Three-index conditions on a few orbitals: the triplet As⁺ ion, (4e, 9o)

H is the Coulomb Hamiltonian of 4 electrons in the 9 natural orbitals of a ³B₂g CASSCF/cc-pVDZ solution, with 14 inner orbitals (5 ag, 1 b₁g, 1 b₂g, 1 b₃g, 2 b₁u, 2 b₂u, 2 b₃u) kept full. This finite model is defined by its integrals in double precision, and its lower bounds say nothing about the continuum.

Orbitals (D2h labels; outer means beyond the valence shells):
1 (ag): 4s
2 (b₁u), 3 (b₃u), 4 (b₂u): 4p
5 (ag), 6 (b₂g), 7 (b₁g), 8 (b₃g), 9 (ag): outer d

The determinant Φ with occupations |211000000⟩ and unpaired spins up lies at −2233.8148 hartree. E is H's lowest triplet eigenvalue, in millihartree (mEh) from there, and −E will be called the correlation energy. On which orbitals must T1 and T2′ be imposed to mend the DQG lower bound?

Energy bounds are rounded outwards (lower ones down, upper ones up). The gaps and percentages that follow come from the printed numbers.

⟨H⟩ is linear in the one- and two-electron density matrices (the moments), so its minimum under conditions that every state obeys is a lower bound, here certified in interval arithmetic. The minimizing moments are called the optimum. With annihilators a, occupations n = a†a and their total N, ⟨B†B⟩ ≥ 0 for any linear combination B of monomials aa (D), a†a† (Q) or a†a (G). For aaa (T1) or a†aa (T2), the three-electron terms cancel in ⟨B†B + BB†⟩ ≥ 0. T2′ is ⟨B†B + CC†⟩ ≥ 0, where C is of type a†aa and B adds single annihilators to it. With S_z = S = 1, the sum rules are ⟨X(N↑ − 3)⟩ = ⟨X(N↓ − 1)⟩ = ⟨XS₊⟩ = 0 for X = 1 or a†a.

Full CI (80 ³B₂g functions) gives a state Ψ with the leading weights |211000000⟩ 0.953, |011200000⟩ 0.013, |111010000⟩ 0.0066, |110100100⟩ 0.0057, |101100010⟩ 0.0057, |111000001⟩ 0.0051 and occupations 1.939, 0.992, 0.992, 0.039, 0.009, 0.009, 0.007, 0.007, 0.006. Ψ proves E ≤ −56.4117 and is numerically exact, so a lower bound's gap to that is its own slack. DQG gives E ≥ −57.924 in 0.4 s, a gap of 1.5123 mEh, or 2.7% of the correlation energy.

Restricted to k orbitals, T1 and T2′ are matrices with one row for each operator, or C(2k,3) + 2k C(2k,2) + 2k rows. The DQG optimum, with (uncertified) occupations 1.936, 0.990, 0.990, 0.043, 0.010, 0.010, 0.008, 0.008, 0.006, violates them by over 10⁻⁵ on 0 of the 36 pairs, 11 of the 84 triples and 55 of the 126 quadruples of orbitals. An eigenvalue is the least value of a condition's mean square over B with coefficients of norm 1. Each line below adds the conditions on one of the most violated sets to DQG, or on all sets of a size at once, as separate matrices.
orbitals | rows | lowest eigenvalue | E ≥ | DQG gap closed
{2,7,8} | 116 | −0.00048 | −57.920 | 0.3%
{3,7,8} | 116 | −0.00048 | −57.920 | 0.3%
{2,4,8} | 116 | −0.00030 | −57.904 | 1.3%
{2,3,7,8} | 288 | −0.00064 | −57.789 | 8.9%
{2,3,5,6} | 288 | −0.00061 | −57.609 | 21%
{1,2,7,8} | 288 | −0.00048 | −57.920 | 0.3%
{1,3,7,8} | 288 | −0.00048 | −57.920 | 0.3%
all pairs | 1152 | – | −57.924 | 0%

Now grow the best of those quadruples, 2, 3 [4p] and 5, 6 [outer d], by adding each time the orbital that exposes the lowest eigenvalue. The DQG optimum violates T2′ on the set. Take B₁ = a†₂↓a₆↑a₃↑ and B₂ = a†₃↓a₆↑a₂↑ (braces are anticommutators).
rounded mean of | Ψ | DQG
{B₁†, B₁} = (1−n₂↓)n₃↑n₆↑ + n₂↓(1−n₃↑)(1−n₆↑) = n₂↓ − n₂↓n₃↑ − n₂↓n₆↑ + n₃↑n₆↑ | 0.00374 | 0.00318
{B₂†, B₂} = n₂↑(1−n₃↓)n₆↑ + (1−n₂↑)n₃↓(1−n₆↑) | 0.00374 | 0.00318
{B₁†, B₂} = −[n₆↑ + (1−n₆↑)]a†₃↑a†₃↓a₂↓a₂↑ = −a†₃↑a†₃↓a₂↓a₂↑ | 0.00328 | 0.00343
In the last column the cross term's size exceeds the Cauchy–Schwarz limit √(0.00318×0.00318) = 0.00318. For B = B₁ − B₂, ⟨B†B + BB†⟩ = 0.00318 + 0.00318 − 2×0.00343 = −0.00050, against 0.00092 in Ψ. With 288 rows on {2,3,5,6} (0.4 s), E ≥ −57.609: 21% of the DQG gap is closed.

Adding orbital 1, 4, 7, 8 or 9 would expose an eigenvalue of −0.00047, about 0, −0.00004, −0.00004 or −0.00016, so 1 [4s] is next. The previous optimum violates T2′ on the enlarged set. Take B₁ = a†₁↓a₆↑a₅↑, B₂ = a†₆↓a₅↑a₁↑, B₃ = a†₃↓a₆↑a₃↑ and B₄ = a†₂↓a₆↑a₂↑, with {B₂†, B₃} = {B₂†, B₄} = 0.
rounded mean of | Ψ | optimum
{B₁†, B₁} = (1−n₁↓)n₅↑n₆↑ + n₁↓(1−n₅↑)(1−n₆↑) = n₁↓ − n₁↓n₅↑ − n₁↓n₆↑ + n₅↑n₆↑ | 0.95538 | 0.95390
{B₂†, B₂} = n₁↑n₅↑(1−n₆↓) + (1−n₁↑)(1−n₅↑)n₆↓ | 0.00893 | 0.00908
{B₃†, B₃} = n₃↑(1−n₃↓)n₆↑ + (1−n₃↑)n₃↓(1−n₆↑) | 0.00500 | 0.00485
{B₄†, B₄} = n₂↑(1−n₂↓)n₆↑ + (1−n₂↑)n₂↓(1−n₆↑) | 0.00500 | 0.00485
{B₁†, B₂} = [n₅↑ + (1−n₅↑)]a†₆↑a†₆↓a₁↓a₁↑ = a†₆↑a†₆↓a₁↓a₁↑ | −0.02033 | −0.02124
{B₁†, B₃} = −[n₆↑ + (1−n₆↑)]a†₃↓a†₅↑a₃↑a₁↓ = −a†₃↓a†₅↑a₃↑a₁↓ | 0.05597 | 0.05679
{B₁†, B₄} = −[n₆↑ + (1−n₆↑)]a†₂↓a†₅↑a₂↑a₁↓ = −a†₂↓a†₅↑a₂↑a₁↓ | −0.05597 | −0.05679
{B₃†, B₄} = [n₆↑ + (1−n₆↑)]a†₂↓a†₃↑a₃↓a₂↑ = a†₂↓a†₃↑a₃↓a₂↑ | −0.00202 | −0.00207
For B = B₁ + 2B₂ − 8B₃ + 8B₄, the last column gives ⟨B†B + BB†⟩ = 0.95390 + 4×0.00908 + 64×0.00485 + 64×0.00485 − 4×0.02124 − 16×0.05679 − 16×0.05679 + 128×0.00207 = −0.02626, against 0.01730 in Ψ. With 580 rows on {1,2,3,5,6} (0.6 s), E ≥ −57.571: 23% of the DQG gap is closed.

Adding orbital 4, 7, 8 or 9 would expose an eigenvalue of −0.00009, −0.00022, −0.00022 or −0.00029, so 9 [outer d] is next. The previous optimum violates T2′ on the enlarged set. Take B₁ = a†₂↓a₅↑a₁↑, B₂ = a†₃↓a₆↑a₁↑ and B₃ = a†₂↓a₉↑a₁↑.
rounded mean of | Ψ | optimum
{B₁†, B₁} = n₁↑(1−n₂↓)n₅↑ + (1−n₁↑)n₂↓(1−n₅↑) = n₂↓ − n₁↑n₂↓ + n₁↑n₅↑ − n₂↓n₅↑ | 0.00524 | 0.00519
{B₂†, B₂} = n₁↑(1−n₃↓)n₆↑ + (1−n₁↑)n₃↓(1−n₆↑) | 0.00524 | 0.00519
{B₃†, B₃} = n₁↑(1−n₂↓)n₉↑ + (1−n₁↑)n₂↓(1−n₉↑) | 0.00129 | 0.00093
{B₁†, B₂} = −[n₁↑ + (1−n₁↑)]a†₃↓a†₅↑a₆↑a₂↓ = −a†₃↓a†₅↑a₆↑a₂↓ | 0.00328 | 0.00338
{B₁†, B₃} = [n₁↑(1−n₂↓) − (1−n₁↑)n₂↓]a†₅↑a₉↑ = (n₁↑ − n₂↓)a†₅↑a₉↑ | 0.00204 | 0.00209
{B₂†, B₃} = −[n₁↑ + (1−n₁↑)]a†₂↓a†₆↑a₉↑a₃↓ = −a†₂↓a†₆↑a₉↑a₃↓ | 0.00204 | 0.00209
For B = B₁ + B₂ − 4B₃, the last column gives ⟨B†B + BB†⟩ = 0.00519 + 0.00519 + 16×0.00093 + 2×0.00338 − 8×0.00209 − 8×0.00209 = −0.00142, against 0.00504 in Ψ. With 1,024 rows on {1,2,3,5,6,9} (1.1 s), E ≥ −57.417: 34% of the DQG gap is closed.

Adding orbital 4, 7 or 8 would expose an eigenvalue of −0.00020, −0.00032 or −0.00032, so 7 [outer d] is next. The previous optimum violates T1 on the enlarged set. Take B₁ = a₇↑a₆↑a₅↑ and B₂ = a₇↑a₃↑a₂↑.
rounded mean of | Ψ | optimum
{B₁†, B₁} = n₅↑n₆↑n₇↑ + (1−n₅↑)(1−n₆↑)(1−n₇↑) = 1 − n₅↑ − n₆↑ − n₇↑ + n₅↑n₆↑ + n₅↑n₇↑ + n₆↑n₇↑ | 0.97883 | 0.97807
{B₂†, B₂} = n₂↑n₃↑n₇↑ + (1−n₂↑)(1−n₃↑)(1−n₇↑) | 0.00233 | 0.00198
{B₁†, B₂} = [n₇↑ + (1−n₇↑)]a†₅↑a†₆↑a₃↑a₂↑ = a†₅↑a†₆↑a₃↑a₂↑ | −0.04331 | −0.04472
In the last column the cross term's size exceeds the Cauchy–Schwarz limit √(0.97807×0.00198) = 0.04401. For B = B₁ + 20B₂, ⟨B†B + BB†⟩ = 0.97807 + 400×0.00198 − 40×0.04472 = −0.01873, against 0.17843 in Ψ.
The previous optimum violates T2′ on the enlarged set. Take B₁ = a†₁↓a₉↑a₇↑, B₂ = a†₁↓a₇↑a₅↑, B₃ = a†₃↓a₇↑a₃↑ and B₄ = a†₇↓a₉↑a₁↑, with {B₂†, B₄} = {B₃†, B₄} = 0.
rounded mean of | Ψ | optimum
{B₁†, B₁} = (1−n₁↓)n₇↑n₉↑ + n₁↓(1−n₇↑)(1−n₉↑) = n₁↓ − n₁↓n₇↑ − n₁↓n₉↑ + n₇↑n₉↑ | 0.95505 | 0.95380
{B₂†, B₂} = (1−n₁↓)n₅↑n₇↑ + n₁↓(1−n₅↑)(1−n₇↑) | 0.95432 | 0.95279
{B₃†, B₃} = n₃↑(1−n₃↓)n₇↑ + (1−n₃↑)n₃↓(1−n₇↑) | 0.00487 | 0.00472
{B₄†, B₄} = n₁↑(1−n₇↓)n₉↑ + (1−n₁↑)n₇↓(1−n₉↑) | 0.00289 | 0.00294
{B₁†, B₂} = −[(1−n₁↓)n₇↑ − n₁↓(1−n₇↑)]a†₉↑a₅↑ = (n₁↓ − n₇↑)a†₉↑a₅↑ | −0.00002 | −0.00006
{B₁†, B₃} = [n₇↑ + (1−n₇↑)]a†₃↓a†₉↑a₃↑a₁↓ = a†₃↓a†₉↑a₃↑a₁↓ | −0.03473 | −0.03499
{B₁†, B₄} = −[n₉↑ + (1−n₉↑)]a†₇↑a†₇↓a₁↓a₁↑ = −a†₇↑a†₇↓a₁↓a₁↑ | 0.01736 | 0.02092
{B₂†, B₃} = −[n₇↑ + (1−n₇↑)]a†₃↓a†₅↑a₃↑a₁↓ = −a†₃↓a†₅↑a₃↑a₁↓ | 0.05597 | 0.05655
For B = 2B₁ − 3B₂ + 45B₃ − 13B₄, the last column gives ⟨B†B + BB†⟩ = 4×0.95380 + 9×0.95279 + 2025×0.00472 + 169×0.00294 + 12×0.00006 − 180×0.03499 − 52×0.02092 − 270×0.05655 = −0.20865, against 0.49346 in Ψ. With 1,652 rows on {1,2,3,5,6,7,9} (1.6 s), E ≥ −57.341: 39% of the DQG gap is closed.

Adding orbital 4 or 8 would expose an eigenvalue of −0.00060 or −0.00066, so 8 [outer d] is next. The previous optimum violates T1 on the enlarged set. Take B₁ = a₈↑a₇↑a₃↓, B₂ = a₆↑a₅↑a₃↓ and B₃ = a₃↓a₃↑a₂↑.
rounded mean of | Ψ | optimum
{B₁†, B₁} = n₃↓n₇↑n₈↑ + (1−n₃↓)(1−n₇↑)(1−n₈↑) = 1 − n₃↓ − n₇↑ − n₈↑ + n₃↓n₇↑ + n₃↓n₈↑ + n₇↑n₈↑ | 0.98244 | 0.98222
{B₂†, B₂} = n₃↓n₅↑n₆↑ + (1−n₃↓)(1−n₅↑)(1−n₆↑) | 0.98262 | 0.98210
{B₃†, B₃} = n₂↑n₃↑n₃↓ + (1−n₂↑)(1−n₃↑)(1−n₃↓) | 0.00255 | 0.00237
{B₁†, B₂} = [n₃↓ + (1−n₃↓)]a†₇↑a†₈↑a₆↑a₅↑ = a†₇↑a†₈↑a₆↑a₅↑ | −0.00094 | −0.00099
{B₁†, B₃} = [n₃↓ + (1−n₃↓)]a†₇↑a†₈↑a₃↑a₂↑ = a†₇↑a†₈↑a₃↑a₂↑ | 0.02141 | 0.02345
{B₂†, B₃} = [n₃↓ + (1−n₃↓)]a†₅↑a†₆↑a₃↑a₂↑ = a†₅↑a†₆↑a₃↑a₂↑ | −0.04331 | −0.04472
For B = B₁ − 2B₂ − 37B₃, the last column gives ⟨B†B + BB†⟩ = 0.98222 + 4×0.98210 + 1369×0.00237 + 4×0.00099 − 74×0.02345 − 148×0.04472 = −0.19475, against 0.41341 in Ψ.
The previous optimum violates T2′ on the enlarged set. For B = a†₇↑a₈↑a₂↑, {B†, B} = n₂↑(1−n₇↑)n₈↑ + (1−n₂↑)n₇↑(1−n₈↑) = n₇↑ − n₂↑n₇↑ + n₂↑n₈↑ − n₇↑n₈↑ has the mean 0.0004 in Ψ, but −0.0004 in that optimum. With 2,496 rows on {1,2,3,5,6,7,8,9} (3.0 s), E ≥ −57.085: 55% of the DQG gap is closed.

Orbital 4 [4p] comes last. With 3,588 rows on {1,2,3,4,5,6,7,8,9} (5.7 s), E ≥ −56.4286: 99% of the DQG gap is closed, and 0.0169 mEh (0.030% of the correlation energy) is left.

Leaving one orbital out loses part of the full gain, from DQG to T1 and T2′ on all orbitals:
orbital | occupation in Ψ | E ≥ | share of the full gain lost
1 [4s] | 1.939 | −57.080 | 44%
2 [4p] | 0.992 | −57.443 | 68%
3 [4p] | 0.992 | −57.443 | 68%
4 [4p] | 0.039 | −57.085 | 44%
5 [outer d] | 0.009 | −56.989 | 37%
6 [outer d] | 0.009 | −56.989 | 37%
7 [outer d] | 0.007 | −57.067 | 43%
8 [outer d] | 0.007 | −57.067 | 43%
9 [outer d] | 0.006 | −57.010 | 39%

So 8 of the 9 orbitals, with 70% of the rows, bring 56% of what all 9 gain.